A wire network of nine cells at flux 1/6 per square

· · 1 · ·
· 2 3 4 5
6 7 8 8 ·
· · 9 · ·

Equal digits mark the unit squares of one cell, and thin wires follow the cells' outlines. With f = 1/6 flux quanta per square, bound the lowest eigenvalue λ of (−i d/ds − a)², where a is the vector potential along a wire and junctions are Kirchhoff. In a superconductor, λ sets the Little–Parks shift of Tc.

Bounds are rounded outwards (lower ones down, upper ones up). Percentages come from the printed bounds.

From the picture's lower left corner, the junctions are at A(2, 3), B(3, 3), C(4, 3), D(1, 2), E(2, 2), F(3, 2), G(4, 2), H(1, 1), I(2, 1), J(3, 1). A ring of length P whose flux is δ from an integer costs at least (2πδ/P)². Share out each wire's kinetic energy among rings:

cells enclosed | wires | P | flux | level | share | share×level ≥
1 | AB AB′ | 4 | 1/6 | π²/144 | 4/5 | 0.0548
2 | AD AE DE | 4 | 1/6 | π²/144 | 2/5 | 0.0274
5 | CG CG′ | 4 | 1/6 | π²/144 | 3/5 | 0.0411
6 | DH DH′ | 4 | 1/6 | π²/144 | 7/10 | 0.0479
9 | IJ IJ′ | 4 | 1/6 | π²/144 | 3/5 | 0.0411
2, 7 | AD AE DH EI HI | 6 | 1/3 | π²/81 | 1/10 | 0.0121
4, 5 | BC BF CG′ FG | 6 | 1/3 | π²/81 | 2/5 | 0.0487
4, 8 | BC BF CG EF EI GJ IJ | 8 | 1/2 | π²/64 | 1/5 | 0.0308
6, 7 | DE DH′ EI HI | 6 | 1/3 | π²/81 | 1/10 | 0.0121
7, 8 | DE DH EF FG GJ HI IJ | 8 | 1/2 | π²/64 | 1/10 | 0.0154
8, 9 | EF EI FG GJ IJ′ | 8 | 1/2 | π²/64 | 3/10 | 0.0462
1, 2, 3 | AB′ AD BF DE EF | 8 | 1/2 | π²/64 | 1/10 | 0.0154
1, 3, 4 | AB′ AE BC CG EF FG | 8 | 1/2 | π²/64 | 1/10 | 0.0154
2, 3, 4 | AB AD BC CG DE EF FG | 8 | 1/2 | π²/64 | 1/10 | 0.0154
2, 3, 7 | AB AD BF DH EF EI HI | 8 | 1/2 | π²/64 | 1/10 | 0.0154
2, 6, 7 | AD AE DH′ EI HI | 8 | 1/2 | π²/64 | 1/5 | 0.0308

No wire's shares may exceed 1 in all, and each wire collects share×level from every ring through it. The phase θ is for later.

wire | cells beside it | ℓ | θ = 2πf∫x dy | share used | cost per probability
AB | 1, 3 | 1 | 0 | 1 | 0.0548 + 0.0154 + 0.0154 = 0.0856
AB′ | 1 | 3 | −π/3 | 1 | 0.0548 + 0.0154 + 0.0154 = 0.0856
AD | 2 | 2 | −π/3 | 1 | 0.0274 + 0.0121 + 0.0154 + 0.0154 + 0.0154 + 0.0308 = 0.1165
AE | 2, 3 | 1 | −2π/3 | 4/5 | 0.0274 + 0.0121 + 0.0154 + 0.0308 = 0.0857
BC | 4 | 1 | 0 | 4/5 | 0.0487 + 0.0308 + 0.0154 + 0.0154 = 0.1103
BF | 3, 4 | 1 | −π | 4/5 | 0.0487 + 0.0308 + 0.0154 + 0.0154 = 0.1103
CG | 4, 5 | 1 | −4π/3 | 1 | 0.0411 + 0.0308 + 0.0154 + 0.0154 = 0.1027
CG′ | 5 | 3 | −5π/3 | 1 | 0.0411 + 0.0487 = 0.0898
DE | 2, 7 | 1 | 0 | 4/5 | 0.0274 + 0.0121 + 0.0154 + 0.0154 + 0.0154 = 0.0857
DH | 6, 7 | 1 | −π/3 | 1 | 0.0479 + 0.0121 + 0.0154 + 0.0154 = 0.0908
DH′ | 6 | 3 | 0 | 1 | 0.0479 + 0.0121 + 0.0308 = 0.0908
EF | 3, 8 | 1 | 0 | 1 | 0.0308 + 0.0154 + 0.0462 + 0.0154 + 0.0154 + 0.0154 + 0.0154 = 0.1540
EI | 7, 8 | 1 | −2π/3 | 1 | 0.0121 + 0.0308 + 0.0121 + 0.0462 + 0.0154 + 0.0308 = 0.1474
FG | 4, 8 | 1 | 0 | 1 | 0.0487 + 0.0154 + 0.0462 + 0.0154 + 0.0154 = 0.1411
GJ | 8 | 2 | −4π/3 | 3/5 | 0.0308 + 0.0154 + 0.0462 = 0.0924
HI | 7 | 1 | 0 | 3/5 | 0.0121 + 0.0121 + 0.0154 + 0.0154 + 0.0308 = 0.0858
IJ | 8, 9 | 1 | 0 | 9/10 | 0.0411 + 0.0308 + 0.0154 = 0.0873
IJ′ | 9 | 3 | π/3 | 9/10 | 0.0411 + 0.0462 = 0.0873

The cheapest wire bounds the whole, so λ ≥ 0.0856, set by AB and AB′. From above, London's trial state has constant modulus. If its phase winds (0, 0, 0, 0, 0, 0, 0, 1, 0) times around the cells, its loop currents 2πj obey Kirchhoff's equations, with lengths as resistances and winding − flux as the source:

4j₁ − j₃ = −1/6
4j₂ − j₃ − j₇ = −1/6
−j₁ − j₂ + 4j₃ − j₄ − j₈ = −1/6
−j₃ + 4j₄ − j₅ − j₈ = −1/6
−j₄ + 4j₅ = −1/6
4j₆ − j₇ = −1/6
−j₂ − j₆ + 4j₇ − j₈ = −1/6
−j₃ − j₄ − j₇ + 6j₈ − j₉ = 1 − 1/3
−j₈ + 4j₉ = −1/6

Thus j ≈ (−0.05866, −0.07214, −0.06799, −0.05280, −0.05487, −0.05514, −0.05391, 0.07831, −0.02209), and Σj×(right side) ≈ 0.12514. Times 4π², over the total length 28, this gives λ ≤ 0.1765. The windings (0, 0, 0, 0, 0, 0, 0, 0, 0) give the next-lowest value, 0.2595.

Solving on each wire gives an exact count. The levels below k² number Σ⌊kℓ/π⌋ plus the negative pivots of the Hermitian matrix with diagonal Σ cot kℓ and off-diagonals −Σexp(iθ)/sin kℓ.

Here every kℓ is below π, so only the pivots count.

k | pivots, A to J | count
0.3927 | 6.24, 5.92, 4.09, 5.80, 6.49, 4.50, 1.74, 2.68, 3.44, 0.0011 | 0
0.3928 | 6.24, 5.92, 4.09, 5.80, 6.49, 4.50, 1.74, 2.68, 3.43, −0.0030 | 1

The count gives 0.154213 ≤ λ ≤ 0.154292. The rings reach 55% of that upper bound, and London's exceeds it by 14%.

The three methods at this and other fields:

flux f | rings' bound, best shares | λ | London's bound | windings
1/12 | 0.0401 | 0.0632 to 0.0633 | 0.0649 | (0, 0, 0, 0, 0, 0, 0, 0, 0)
1/6 | 0.0911 | 0.154213 to 0.154292 | 0.177 | (0, 0, 0, 0, 0, 0, 0, 1, 0)
1/4 | 0.123 | 0.248 to 0.249 | 0.308 | (0, 0, 0, 0, 0, 0, 0, 1, 0)
1/3 | 0.0937 | 0.327 to 0.328 | 0.423 | (0, 0, 1, 0, 0, 0, 0, 1, 0)
5/12 | 0.0856 | 0.388 to 0.389 | 0.501 | (0, 0, 1, 0, 0, 0, 1, 1, 0)
1/2 | 0.154 | 0.417 to 0.418 | 0.534 | (0, 0, 1, 0, 1, 0, 1, 1, 0)